Two-electron density-matrix bounds for LiAlH, (3e, 7o)

The model geometry is Cs, with these bond lengths in Å: Li–Al 2.64; Al–H 1.63. Angle: H–Al–Li 134°. H is the Coulomb Hamiltonian of 3 electrons in the 7 natural orbitals of a ²A′ CASSCF/cc-pVDZ solution, with 7 inner orbitals (6 a′, 1 a″) kept full. This finite model is defined by its integrals in double precision, and its lower bounds say nothing about the continuum.

Orbitals (Cs labels; main atomic weights; outer means beyond the valence shells):
1 (a′): σ(Al–H); H 1s 57%, Al 3p 30%
2 (a′): on Al; Al 3p 75%, Li 2s 11%
3 (a′): σ*(Al–H); Al 3p 40%, H 1s 39%
4 (a′): outer
5 (a″): partly outer
6 (a′), 7 (a″): outer

The determinant Φ with occupations |2100000⟩ and unpaired spins up lies at −249.8959 hartree. E is H's lowest doublet eigenvalue, in millihartree (mEh) from there, and −E will be called the correlation energy. How closely does each positivity condition bound E, and what does it forbid?

Energy bounds are rounded outwards (lower ones down, upper ones up). The gaps and percentages that follow come from the printed numbers, and are rounded up where marked ≤ and down where marked ≥.

⟨H⟩ is linear in the one- and two-electron density matrices (the moments), so its minimum under conditions that every state obeys is a lower bound, here certified in interval arithmetic. The minimizing moments are called the optimum. With annihilators a, occupations n = a†a and their total N, ⟨B†B⟩ ≥ 0 for any linear combination B of monomials aa (D), a†a† (Q) or a†a (G). For aaa (T1) or a†aa (T2), the three-electron terms cancel in ⟨B†B + BB†⟩ ≥ 0. With S_z = S = 1/2, the sum rules are ⟨X(N↑ − 2)⟩ = ⟨X(N↓ − 1)⟩ = ⟨XS₊⟩ = 0 for X = 1 or a†a. They fix 1 ↑↑, 2 ↑↓ and 0 ↓↓ electron pairs, and 10, 30 and 15 hole pairs. The 923 distinct moments fill blocks of these sizes.
operators | A′ | A″
D, Q, ΔS_z = 0 | 29 | 20
D, Q, ΔS_z = ±1 | 11 | 10
G, ΔS_z = 0 | 58 | 40
G, ΔS_z = ±1 | 29 | 20
T1, ΔS_z = ±1/2 | 75 | 72
T1, ΔS_z = ±3/2 | 15 | 20
T2, ΔS_z = ±1/2 | 260 | 230
T2, ΔS_z = ±3/2 | 75 | 72

H couples Φ by V = 127 mEh to a function with occupations |0120000⟩ that lies Δ = 1219 above it, so those two alone reach about Δ/2 − √(V² + Δ²/4) = −13. Full CI (60 ²A′ functions) gives a state Ψ with the leading weights |2100000⟩ 0.979, |0120000⟩ 0.0093, |0102000⟩ 0.0035, |0100200⟩ 0.0030, |0100020⟩ 0.0022, |1000101⟩ 0.00078 and occupations 1.960, 0.999, 0.020, 0.007, 0.007, 0.005, 0.001. Ψ proves E ≤ −30.7496 and is numerically exact, so a lower bound's gap to that is its own slack. Among cheaper upper bounds, CISD (40 functions) gives −30.708, with excitations counted by orbital occupations.

In the ladder, Pauli caps each spin orbital at one electron. An eigenvalue is the least value of a condition's mean square over B with coefficients of norm 1, and the last column has those below −10⁻⁵ of the next two conditions, at each optimum.
conditions | E ≥ | gap | gap over −E | seconds | eigenvalues
D | −96.4 | 65.6504 | 214% | 0.6 | Q −0.49, G −0.75
D+Pauli | −96.4 | 65.6504 | 214% | 0.5 | Q −0.49, G −0.75
DQ | −38.81 | 8.0604 | 26% | 0.7 | G −0.016, T1 −0.019
DG | −30.7828 | 0.0332 | 0.11% | 1.1 | T1 −0.00004
DQG | −30.7828 | 0.0332 | 0.11% | 1.2 | T1 −0.00004, T2 −0.00019
DQG+T1 | −30.7797 | 0.0301 | 0.098% | 2.1 | T2 −0.00014
DQG+T2 | −30.7497 | 0.0001 | ≤ 0.00033% | 10 | –
DQG+T1+T2 | −30.7497 | 0.0001 | ≤ 0.00033% | 11 | –

The D+Pauli optimum violates Q, for example on orbital 2 [on Al]. For B = a†₂↑a†₂↓, B†B = (1−n₂↑)(1−n₂↓) = 1 − n₂↑ − n₂↓ + n₂↑n₂↓ has the mean 0.002 in Ψ, but −0.411 in that optimum. In all, Q closes 88% of the D+Pauli gap. Imposing this inequality alone gives E ≥ −62.7, or 59% of the gain from Q.

The DQ optimum violates G, for example on orbital 1 [σ(Al–H)]. For B = a†₁↑a₁↓, B†B = (1−n₁↑)n₁↓ = n₁↓ − n₁↑n₁↓ has the rounded mean 0.000 in Ψ, but −0.004 in that optimum. In all, G closes 99.6% of the DQ gap. Imposing this inequality alone gives E ≥ −38.27, or 6.7% of the gain from G.

Q adds next to nothing to DG.

T1 closes 9.3% of the DQG gap. Its eigenvalue −0.00004 at that optimum belongs to B = 0.76 a₃↑a₂↑a₁↓ + 0.35 a₄↑a₂↑a₁↓ + 0.32 a₃↓a₃↑a₂↑ + 0.25 a₃↑a₁↓a₁↑ + 0.19 a₄↓a₄↑a₂↑ + …

The DQG optimum violates T2, for example on orbitals 1 [σ(Al–H)], 5 [partly outer] and 7 [outer]. Take B₁ = a†₇↓a₇↑a₁↑ and B₂ = a†₅↓a₅↑a₁↑ (braces are anticommutators).
rounded mean of | Ψ | DQG
{B₁†, B₁} = n₁↑n₇↑(1−n₇↓) + (1−n₁↑)(1−n₇↑)n₇↓ = n₇↓ + n₁↑n₇↑ − n₁↑n₇↓ − n₇↑n₇↓ | 0.00056 | 0.00055
{B₂†, B₂} = n₁↑n₅↑(1−n₅↓) + (1−n₁↑)(1−n₅↑)n₅↓ | 0.00018 | 0.00013
{B₁†, B₂} = [n₁↑ + (1−n₁↑)]a†₅↓a†₇↑a₇↓a₅↑ = a†₅↓a†₇↑a₇↓a₅↑ | −0.00031 | −0.00032
In the last column the cross term's size exceeds the Cauchy–Schwarz limit √(0.00055×0.00013) = 0.00027. For B = B₁ + 2B₂, ⟨B†B + BB†⟩ = 0.00055 + 4×0.00013 − 4×0.00032 = −0.00021, against 0.00004 in Ψ. In all, T2 closes 99.7% of the DQG gap. Imposing this 2×2 block alone gives E ≥ −30.7790, or 11% of the gain from T2. All of T2 on these 3 orbitals gives E ≥ −30.7757, or 21% of that gain.

The DQG+T1 optimum violates T2, for example on orbitals 1 [σ(Al–H)], 2 [on Al], 5 [partly outer] and 7 [outer]. Take B₁ = a†₅↓a₂↑a₁↑ and B₂ = a†₅↓a₇↑a₅↑.
rounded mean of | Ψ | DQG+T1
{B₁†, B₁} = n₁↑n₂↑(1−n₅↓) + (1−n₁↑)(1−n₂↑)n₅↓ = n₅↓ + n₁↑n₂↑ − n₁↑n₅↓ − n₂↑n₅↓ | 0.979146 | 0.979197
{B₂†, B₂} = n₅↑(1−n₅↓)n₇↑ + (1−n₅↑)n₅↓(1−n₇↑) | 0.000122 | 0.000106
{B₁†, B₂} = [(1−n₅↓) + n₅↓]a†₁↑a†₂↑a₇↑a₅↑ = a†₁↑a†₂↑a₇↑a₅↑ | 0.010847 | 0.011179
In the last column the cross term's size exceeds the Cauchy–Schwarz limit √(0.979197×0.000106) = 0.010188. For B = B₁ − 70B₂, ⟨B†B + BB†⟩ = 0.979197 + 4900×0.000106 − 140×0.011179 = −0.066463, against 0.058366 in Ψ. In all, T2 closes 99.7% of the DQG+T1 gap. Imposing this 2×2 block alone gives E ≥ −30.7789, or 2.7% of the gain from T2. All of T2 on these 4 orbitals gives E ≥ −30.7669, or 43% of that gain.

The optima's moments, here and above, are uncertified. In this selection, n with no arrow counts both spins.
rounded mean of | Ψ | DQG+T1+T2 | DQG+T1 | DQG | DQ
n₁ | 1.960 | 1.960 | 1.960 | 1.960 | 1.957
n₂ | 0.999 | 0.999 | 0.999 | 0.999 | 0.990
n₃ | 0.020 | 0.020 | 0.020 | 0.020 | 0.021
n₄ | 0.007 | 0.007 | 0.007 | 0.007 | 0.009
n₅ | 0.007 | 0.007 | 0.007 | 0.007 | 0.010
n₆ | 0.005 | 0.005 | 0.005 | 0.005 | 0.010
n₇ | 0.001 | 0.001 | 0.001 | 0.001 | 0.004
a†₃↑a†₃↓a₁↓a₁↑ | −0.096 | −0.096 | −0.096 | −0.096 | −0.099
a†₄↑a†₄↓a₁↓a₁↑ | −0.058 | −0.058 | −0.058 | −0.058 | −0.066
a†₅↑a†₅↓a₁↓a₁↑ | −0.054 | −0.054 | −0.054 | −0.054 | −0.064

So −30.7497 ≤ E ≤ −30.7496. CISD provably holds at least 30.708/30.7828 ≥ 99.7% of the correlation energy by DQG, and 30.708/30.7497 ≥ 99.8% by DQG+T1+T2.